Weighted clusters for the spin-1/2 J–Q model on the square lattice, Q = 2

Spins 1/2 sit on the infinite square lattice. Its 2D cell has one site (A), and A(1,0) is A shifted by (1,0) cells. Each cell's two bonds are equivalent, with J = 1: A–A(1,0), A–A(0,1).
H = Σ J Sᵢ·Sⱼ − Q Σ R counts each bond once, with Q = 2 and ħ = 1. Each cell has a term R on the ring A–A(0,1)–A(1,1)–A(1,0). On a ring 1–2–3–4, R = Π₁₂Π₃₄ + Π₁₄Π₂₃, with the singlet projector Πᵢⱼ = 1/4 − Sᵢ·Sⱼ. Bound the ground-state energy per site, e.

Bounds are rounded outwards (lower ones down, upper ones up). Unless stated otherwise, gaps and percentages come from the printed numbers.

Let c be the mean of ⟨S·S⟩ over the bonds and r that of ⟨R⟩ over the rings. Then e = 2c − 2r. One bond has S·S = −3/4, 1/4 at total spin 0, 1, with levels −0.75, 0.25. R lies between 0 and 3/2. Term by term, e ≥ −2 × 0.75 − 3 = −4.5000.

Any state bounds e from above. These repeat a unit along the given cell vectors, perhaps with commuting or disjoint gates on top, so that interval arithmetic can evaluate them on the infinite lattice.
optimized unit | repeated by | e ≤
two unentangled spins | (1,1) (1,−1) | −1.5 + 10⁻⁶
one 16-site cluster | (4,0) (0,4) | −2.1250
one 16-site cluster joined by three 4-site gates | (4,0) (0,4) | −2.2089

For Anderson's cluster bound, spread one cell's total couplings, 2 for c and −2 for r, over the matching terms in a cluster, to make an operator W. Averaged over its symmetry copies, ⟨W⟩ = e in the ground state, so e ≥ λ for its lowest eigenvalue λ. The weights can be tuned, and other terms added with weights that cancel over equivalent places, since neither changes that average. These are six of 36 clusters tried with tuned weights, each the best trade-off of bound and simplicity in its size range, except IV, picked as a weaker contrast:
I, a square with two of its eight neighbours: A, A(1,0), A(1,1), A(0,1), A(−1,1), A(0,2)
II, a square with four of its eight neighbours: A, A(1,0), A(1,1), A(0,1), A(−1,0), A(1,2), A(−1,1), A(0,2)
III, A with its four neighbours and six further sites: A, A(−1,0), A(1,0), A(0,1), A(0,−1), A(−1,1), A(−1,−1), A(1,1), A(1,−1), A(0,2), A(0,−2)
IV, a bond with its six neighbours and four further sites: A, A(1,0), A(−1,0), A(2,0), A(−2,0), A(3,0), A(−3,0), A(4,0), A(0,1), A(0,−1), A(1,1), A(1,−1)
V, A with its four neighbours and eight further sites: A, A(1,0), A(−1,0), A(0,1), A(0,−1), A(1,1), A(1,−1), A(−1,1), A(−1,−1), A(2,0), A(−2,0), A(0,2), A(0,−2)
VI, a bond with its six neighbours and eight further sites: A, A(1,0), A(−1,0), A(2,0), A(0,1), A(0,−1), A(1,1), A(1,−1), A(−1,1), A(−1,−1), A(2,1), A(2,−1), A(0,2), A(0,−2), A(1,2), A(1,−2)

The table has certified lower bounds on e, with the number of free weights in brackets. The gap is from a row's best bound to the best trial state's energy, relative to 1.9589, that state's depth below the infinite-temperature energy −0.25.
cluster | sites | bonds | equal weights | tuned weights | added pair terms | added four-site terms | gap | seconds
I | 6 | 6 | −3.6836 | −2.6718 (2) | −2.6169 (5) | −2.5873 (10) | 19% | 0.1
II | 8 | 10 | −3.1304 | −2.5468 (5) | −2.4934 (12) | −2.4723 (74) | 13% | 0.3
III | 11 | 14 | −2.7024 | −2.4876 (4) | −2.4185 (12) | −2.3942 (115) | 9.5% | 10
IV | 12 | 13 | −3.4509 | −2.5727 (5) | −2.5194 (16) | −2.4536 (149) | 12% | 27
V | 13 | 16 | −2.6399 | −2.4518 (2) | −2.3974 (8) | −2.3869 (85) | 9.1% | 28
VI | 16 | 23 | −2.6485 | −2.4173 (9) | −2.3795 (29) | not run | 8.7% | 27
On VI, tuned weights close 53% of the gap from −2.6485 and added pair terms 8.6%. The 11 sites of III beat the 12 of IV by 0.0594.

Number the sites of VI from 1 to 16. Each row's terms share its weight evenly.
for | terms | equal weight | mean in a ground state of that W | tuned weight
c | 1–2 | 2/23 | −0.314 | 0.57
c | 1–3, 2–4 | 4/23 | −0.353 | 0.17
c | 1–5, 1–6, 2–7, 2–8 | 8/23 | −0.317 | 1.54
c | 3–9, 3–10, 4–11, 4–12 | 8/23 | −0.408 | −0.69
c | 5–7, 6–8 | 4/23 | −0.406 | 0.21
c | 5–9, 6–10, 7–11, 8–12 | 8/23 | −0.368 | 0.3
c | 5–13, 6–14, 7–15, 8–16 | 8/23 | −0.211 | 0.31
c | 13–15, 14–16 | 4/23 | −0.685 | −0.41
r | 1–5–7–2, 6–1–2–8 | −0.5 | 0.888 | −0.51
r | 2–7–11–4, 3–9–5–1, 8–2–4–12, 10–3–1–6 | −1 | 0.967 | −0.97
r | 5–13–15–7, 14–6–8–16 | −0.5 | 1.012 | −0.52
Equal weights let c be −0.685 on 13–15 but −0.211 on the equivalent 5–13. Tuning gives these two terms the weights −0.21 and 0.078, and both means become −0.339 in a mixture of the tuned W's lowest states. For total Sᶻ = 0, 1, 2, 3, 4, W's lowest levels are −2.4173, −2.4103, −2.3994, −2.2839, −2.1368, and no other sector goes below the least of them. With these rounded weights, interval Cholesky factorization proves W ≥ −2.4174, so e ≥ −2.4174. The table's −2.4173 comes from a separate certificate, with the weights tuned to seven decimals.

That optimum still tells apart operators that the lattice makes equivalent. Added terms equalize the sets (a), (b) and (c) in turn, each the best of up to four tried, using twelve of the 20 further free weights.
set | added terms | mean just before its turn | weight
(a) | S·S on 1–7, 1–8, 2–5, 2–6 | 0.167 | −0.385
(a) | S·S on 1–9, 1–10, 2–11, 2–12 | 0.167 | −0.307
(a) | S·S on 3–5, 3–6, 4–7, 4–8 | 0.188 | 0.115
(a) | S·S on 5–15, 6–16, 7–13, 8–14 | 0.188 | 0.25
(a) | S·S on 9–13, 10–14, 11–15, 12–16 | 0.219 | 0.327
(b) | S·S on 3–4 | −0.323 | −0.051
(b) | S·S on 5–14, 6–13, 7–16, 8–15 | −0.137 | 0.141
(b) | S·S on 9–11, 10–12 | −0.358 | −0.09
(c) | S·S on 1–11, 1–12, 2–9, 2–10 | −0.127 | −0.042
(c) | S·S on 1–15, 1–16, 2–13, 2–14 | −0.121 | 0.046
(c) | S·S on 3–7, 3–8, 4–5, 4–6 | −0.121 | 0.016
(c) | S·S on 3–13, 3–14, 4–15, 4–16 | −0.141 | −0.069
(c) | S·S on 5–8, 6–7 | −0.122 | 0.008
(c) | S·S on 5–10, 6–9, 7–12, 8–11 | −0.118 | 0.067
(c) | S·S on 9–15, 10–16, 11–13, 12–14 | −0.134 | −0.026
The eleven earlier weights are now 0.225, 0.275, 1.033, −0.709, 0.197, 0.578, 0.691, −0.29, −0.827, −0.779, −0.394. With this rounding, W ≥ −2.3805, so e ≥ −2.3805, a gain of 0.0369. With unrounded weights, the three steps bring 44%, 53% and 3% of the gain. The table's −2.3795 comes from a separate certificate, with all 29 free weights tuned to seven decimals.

The best lower bound is the table's entry for VI with added pair terms, whose certificate isn't printed. So −2.3795 ≤ e ≤ −2.2089, which is 0.7089 to 0.8795 below the unentangled state's −1.5. Diagonalizing 18 sites with periods (3,3) (3,−3) gives an uncertified −2.3357.
uncertified mean | optimum of cluster VI | best trial state | difference × coefficient in e
c | −0.3300 | −0.3216 | 0.0168
r | 0.8597 | 0.7828 | 0.1538
The last column adds up to 0.1706, which is cluster VI's gap.

Retuning cluster V, without added terms, at other values of Q gives these bounds, beside its uncertified means:
Q | e ≥ | c | r
0.5 | −1.1313 | −0.35 | 0.87
1 | −1.5680 | −0.34 | 0.88
1.5 | −2.0090 | −0.34 | 0.88
2.5 | −2.8957 | −0.34 | 0.89
3 | −3.3402 | −0.34 | 0.89
4 | −4.2302 | −0.33 | 0.89
Used as a trial state at another Q, the original ground state has energy e + (−r)(Q − 2), which can't be below that row's bound. Since e ≤ −2.2089, Q = 4 gives r ≤ (−4.2302 + 2.2089)/(−2) ≤ 1.011 and Q = 0.5 gives r ≥ (−1.1313 + 2.2089)/1.5 ≥ 0.718.